Two-electron density-matrix bounds for BNO₃, (12e, 10o)

The model geometry is planar C2v, with these bond lengths in Å: B–O1 1.18; B–N 1.50; N–O2, N–O3 1.21. Angles: O1–B–N 180°, O2–N–B 117°. H is the Coulomb Hamiltonian of 12 electrons in the 10 natural orbitals of a ¹A₁ CASSCF/def2-SVP solution, with 12 inner orbitals (8 a₁, 4 b₂) kept full. This finite model is defined by its integrals in double precision, and its lower bounds say nothing about the continuum.

Orbitals (C2v labels; main atomic weights):
1 (a₁): on O1; O1 2s 76%, O1 2p 13%
2 (b₁): π(N–O); N 2p 60%, O2/O3 2p 38%
3 (a₁): σ(B–O1); O1 2p 73%, B 2p 12%
4 (b₂): in-plane π(B–O1); O1 2p 75%, B 2p 24%
5 (b₁): π(B–O1); O1 2p 74%, B 2p 24%
6 (a₂): nonbonding π; O2/O3 2p 99%
7 (b₁): π*(N–O); O2/O3 2p 59%, N 2p 34%
8 (b₂): in-plane π*(B–O1); B 2p 63%, O1 2p 22%, non-valence 14%
9 (b₁): π*(B–O1, B–N); B 2p 60%, O1 2p 20%, non-valence 15%
10 (a₁): σ*(B–O1); B 2s 40%, O1 2s 13%, O1 2p 11%, non-valence 24%

The determinant Φ with occupations |2222220000⟩ lies at −303.3687 hartree. E is H's lowest singlet eigenvalue, in millihartree (mEh) from there, and −E will be called the correlation energy. How closely does each positivity condition bound E, and what does it forbid?

Energy bounds are rounded outwards (lower ones down, upper ones up). The gaps and percentages that follow come from the printed numbers, and are rounded down where marked ≥.

⟨H⟩ is linear in the one- and two-electron density matrices (the moments), so its minimum under conditions that every state obeys is a lower bound, here certified in interval arithmetic. The minimizing moments are called the optimum. With annihilators a, occupations n = a†a and their total N, ⟨B†B⟩ ≥ 0 for any linear combination B of monomials aa (D), a†a† (Q) or a†a (G). For aaa (T1) or a†aa (T2), the three-electron terms cancel in ⟨B†B + BB†⟩ ≥ 0. The moments are spin-invariant, and obey the sum rules ⟨X(N − 12)⟩ = ⟨XS_z⟩ = 0 for X = 1 or a†a. So the 12 electrons form 21 singlet and 45 triplet pairs, and the 8 holes 10 and 18. The 737 distinct moments fill blocks of these sizes.
operators | A₁ | A₂ | B₁ | B₂
D, Q, spin 0 | 20 | 11 | 14 | 10
D, Q, spin 1 | 10 | 11 | 14 | 10
G, spin 0 | 30 | 22 | 28 | 20
G, spin 1 | 30 | 22 | 28 | 20
T1, spin 1/2 | 87 | 77 | 88 | 78
T1, spin 3/2 | 30 | 34 | 26 | 30
T2, spin 1/2 | 264 | 232 | 268 | 236
T2, spin 3/2 | 117 | 111 | 114 | 108

H couples Φ by V = 191 mEh to a function with occupations |2222202000⟩ that lies Δ = 575 above it, so those two alone reach about Δ/2 − √(V² + Δ²/4) = −58. Full CI (3,564 ¹A₁ functions) gives a state Ψ with the leading weights |2222220000⟩ 0.874, |2222202000⟩ 0.071, |2221120110⟩ 0.011, |2220220200⟩ 0.0080, |2222020020⟩ 0.0071, |2211220101⟩ 0.0060 and occupations 1.998, 1.990, 1.980, 1.960, 1.959, 1.850, 0.162, 0.041, 0.039, 0.021. Ψ proves E ≤ −184.211 and is numerically exact, so a lower bound's gap to that is its own slack. Among cheaper upper bounds, CISD (94 functions) gives −167.6, CISDT (467 functions) gives −168.4 and CISDTQ (1,425 functions) gives −183.46.

In the ladder, Pauli caps each spin orbital at one electron. An eigenvalue is the least value of a condition's mean square over B with coefficients of norm 1, and the last column has those below −10⁻⁵ of the next two conditions, at each optimum.
conditions | E ≥ | gap | gap over −E | seconds | eigenvalues
D | −15397 | 15212.789 | 8258% | 0.2 | Q −5.0, G −30
D+Pauli | −12138 | 11953.789 | 6489% | 0.3 | Q −1.0, G −10
DQ | −1073 | 888.789 | 482% | 0.3 | G −1.8, T1 −0.48
DG | −228.3 | 44.089 | 24% | 0.5 | Q −0.11, T1 −0.10
DQG | −191.25 | 7.039 | 3.8% | 0.6 | T1 −0.0046, T2 −0.010
DQG+T1 | −188.60 | 4.389 | 2.4% | 1.6 | T2 −0.0031
DQG+T2 | −184.761 | 0.550 | 0.30% | 11 | T1 −0.00001
DQG+T1+T2 | −184.760 | 0.549 | 0.30% | 12 | –

D alone lets orbital 2 [π(N–O)] hold 5.87 electrons, and Pauli closes 21% of the D gap.

The D+Pauli optimum violates Q, for example on orbital 6 [nonbonding π]. For B = a†₆↑a†₆↓, B†B = (1−n₆↑)(1−n₆↓) = 1 − n₆↑ − n₆↓ + n₆↑n₆↓ has the mean 0.075 in Ψ, but −1.000 in that optimum. In all, Q closes 93% of the D+Pauli gap. Imposing this inequality alone gives E ≥ −11434, or 6.4% of the gain from Q.

The DQ optimum violates G, for example on orbitals 6 [nonbonding π] and 10 [σ*(B–O1)]. For B = a†₆↑a₁₀↓, B†B = (1−n₆↑)n₁₀↓ = n₁₀↓ − n₆↑n₁₀↓ has the mean 0.001 in Ψ, but −0.200 in that optimum. In all, G closes 99.2% of the DQ gap. Imposing this inequality alone gains next to nothing. All of G on these 2 orbitals gains next to nothing.

The DG optimum violates Q, for example on orbitals 6 [nonbonding π] and 7 [π*(N–O)]. Take B₁ = a†₇↑a†₇↓ and B₂ = a†₆↑a†₆↓.
rounded mean of | Ψ | DG
B₁†B₁ = (1−n₇↑)(1−n₇↓) = 1 − n₇↑ − n₇↓ + n₇↑n₇↓ | 0.917 | 0.868
B₂†B₂ = (1−n₆↑)(1−n₆↓) = 1 − n₆↑ − n₆↓ + n₆↑n₆↓ | 0.075 | 0.041
B₁†B₂ = a₇↓a₇↑a†₆↑a†₆↓ = a†₆↑a†₆↓a₇↓a₇↑ | −0.261 | −0.261
In the last column the cross term's size exceeds the Cauchy–Schwarz limit √(0.868×0.041) = 0.189. For B = B₁ + 3B₂, ⟨B†B⟩ = 0.868 + 9×0.041 − 6×0.261 = −0.329, against 0.026 in Ψ. In all, Q closes 84% of the DG gap. Imposing this 2×2 block alone gives E ≥ −223.3, or 13% of the gain from Q. All of Q on these 2 orbitals gives E ≥ −222.9, or 15% of that gain.

The DQG optimum violates T1, for example on orbitals 2 [π(N–O)], 4 [in-plane π(B–O1)] and 8 [in-plane π*(B–O1)]. Take B₁ = a₄↓a₄↑a₂↑ and B₂ = a₈↓a₈↑a₂↑ (braces are anticommutators).
rounded mean of | Ψ | DQG
{B₁†, B₁} = n₂↑n₄↑n₄↓ + (1−n₂↑)(1−n₄↑)(1−n₄↓) = 1 − n₂↑ − n₄↑ − n₄↓ + n₂↑n₄↑ + n₂↑n₄↓ + n₄↑n₄↓ | 0.9648 | 0.9685
{B₂†, B₂} = n₂↑n₈↑n₈↓ + (1−n₂↑)(1−n₈↑)(1−n₈↓) | 0.0151 | 0.0060
{B₁†, B₂} = [n₂↑ + (1−n₂↑)]a†₄↑a†₄↓a₈↓a₈↑ = a†₄↑a†₄↓a₈↓a₈↑ | −0.0944 | −0.0941
In the last column the cross term's size exceeds the Cauchy–Schwarz limit √(0.9685×0.0060) = 0.0762. For B = B₁ + 8B₂, ⟨B†B + BB†⟩ = 0.9685 + 64×0.0060 − 16×0.0941 = −0.1531, against 0.4208 in Ψ. In all, T1 closes 38% of the DQG gap. Imposing this 2×2 block alone gains next to nothing. All of T1 on these 3 orbitals gains next to nothing.

The DQG optimum violates T2, for example on orbitals 2 [π(N–O)], 6 [nonbonding π] and 10 [σ*(B–O1)]. Take B₁ = a†₂↑a₁₀↑a₆↑ and B₂ = a†₆↓a₁₀↑a₂↓.
rounded mean of | Ψ | DQG
{B₁†, B₁} = (1−n₂↑)n₆↑n₁₀↑ + n₂↑(1−n₆↑)(1−n₁₀↑) = n₂↑ − n₂↑n₆↑ − n₂↑n₁₀↑ + n₆↑n₁₀↑ | 0.0741 | 0.0792
{B₂†, B₂} = n₂↓(1−n₆↓)n₁₀↑ + (1−n₂↓)n₆↓(1−n₁₀↑) | 0.0059 | 0.0011
{B₁†, B₂} = [n₁₀↑ + (1−n₁₀↑)]a†₆↑a†₆↓a₂↓a₂↑ = a†₆↑a†₆↓a₂↓a₂↑ | 0.0192 | 0.0196
In the last column the cross term's size exceeds the Cauchy–Schwarz limit √(0.0792×0.0011) = 0.0093. For B = B₁ − 3B₂, ⟨B†B + BB†⟩ = 0.0792 + 9×0.0011 − 6×0.0196 = −0.0285, against 0.0120 in Ψ. In all, T2 closes 92% of the DQG gap. Imposing this 2×2 block alone gives E ≥ −191.22, or 0.5% of the gain from T2. All of T2 on these 3 orbitals gives E ≥ −191.21, or 0.6% of that gain.

The DQG+T1 optimum violates T2, for example on orbitals 2 [π(N–O)], 4 [in-plane π(B–O1)] and 6 [nonbonding π]. Take B₁ = a†₆↑a₄↑a₂↑ and B₂ = a†₂↓a₆↓a₄↑.
rounded mean of | Ψ | DQG+T1
{B₁†, B₁} = n₂↑n₄↑(1−n₆↑) + (1−n₂↑)(1−n₄↑)n₆↑ = n₆↑ + n₂↑n₄↑ − n₂↑n₆↑ − n₄↑n₆↑ | 0.0735 | 0.0766
{B₂†, B₂} = (1−n₂↓)n₄↑n₆↓ + n₂↓(1−n₄↑)(1−n₆↓) | 0.0065 | 0.0038
{B₁†, B₂} = −[n₄↑ + (1−n₄↑)]a†₂↑a†₂↓a₆↓a₆↑ = −a†₂↑a†₂↓a₆↓a₆↑ | −0.0192 | −0.0192
In the last column the cross term's size exceeds the Cauchy–Schwarz limit √(0.0766×0.0038) = 0.0171. For B = B₁ + 4B₂, ⟨B†B + BB†⟩ = 0.0766 + 16×0.0038 − 8×0.0192 = −0.0162, against 0.0239 in Ψ. In all, T2 closes 87% of the DQG+T1 gap. Imposing this 2×2 block alone gains next to nothing. All of T2 on these 3 orbitals gains next to nothing.

The optima's moments, here and above, are uncertified. In this selection, n with no arrow counts both spins, and S is an orbital's spin.
rounded mean of | Ψ | DQG+T1+T2 | DQG+T1 | DQG | DQ
n₁ | 1.998 | 1.998 | 1.997 | 1.996 | 1.624
n₂ | 1.990 | 1.990 | 1.989 | 1.988 | 1.761
n₃ | 1.980 | 1.979 | 1.978 | 1.978 | 1.508
n₄ | 1.960 | 1.959 | 1.957 | 1.955 | 1.706
n₅ | 1.959 | 1.959 | 1.956 | 1.955 | 1.685
n₆ | 1.850 | 1.850 | 1.850 | 1.850 | 1.025
n₇ | 0.162 | 0.162 | 0.164 | 0.168 | 1.010
n₈ | 0.041 | 0.041 | 0.044 | 0.044 | 0.689
n₉ | 0.039 | 0.040 | 0.042 | 0.043 | 0.600
n₁₀ | 0.021 | 0.021 | 0.022 | 0.022 | 0.391
a†₇↑a†₇↓a₆↓a₆↑ | −0.261 | −0.261 | −0.262 | −0.260 | 0.000
a†₈↑a†₈↓a₄↓a₄↑ | −0.094 | −0.095 | −0.097 | −0.094 | −0.225
a†₉↑a†₉↓a₅↓a₅↑ | −0.089 | −0.090 | −0.091 | −0.089 | −0.250
S₄·S₈ | −0.013 | −0.013 | −0.014 | −0.014 | −0.005
S₅·S₉ | −0.012 | −0.012 | −0.013 | −0.012 | −0.006

So −184.760 ≤ E ≤ −184.211. CISD provably holds at least 167.6/191.25 ≥ 87.6% of the correlation energy by DQG, and 167.6/184.760 ≥ 90.7% by DQG+T1+T2.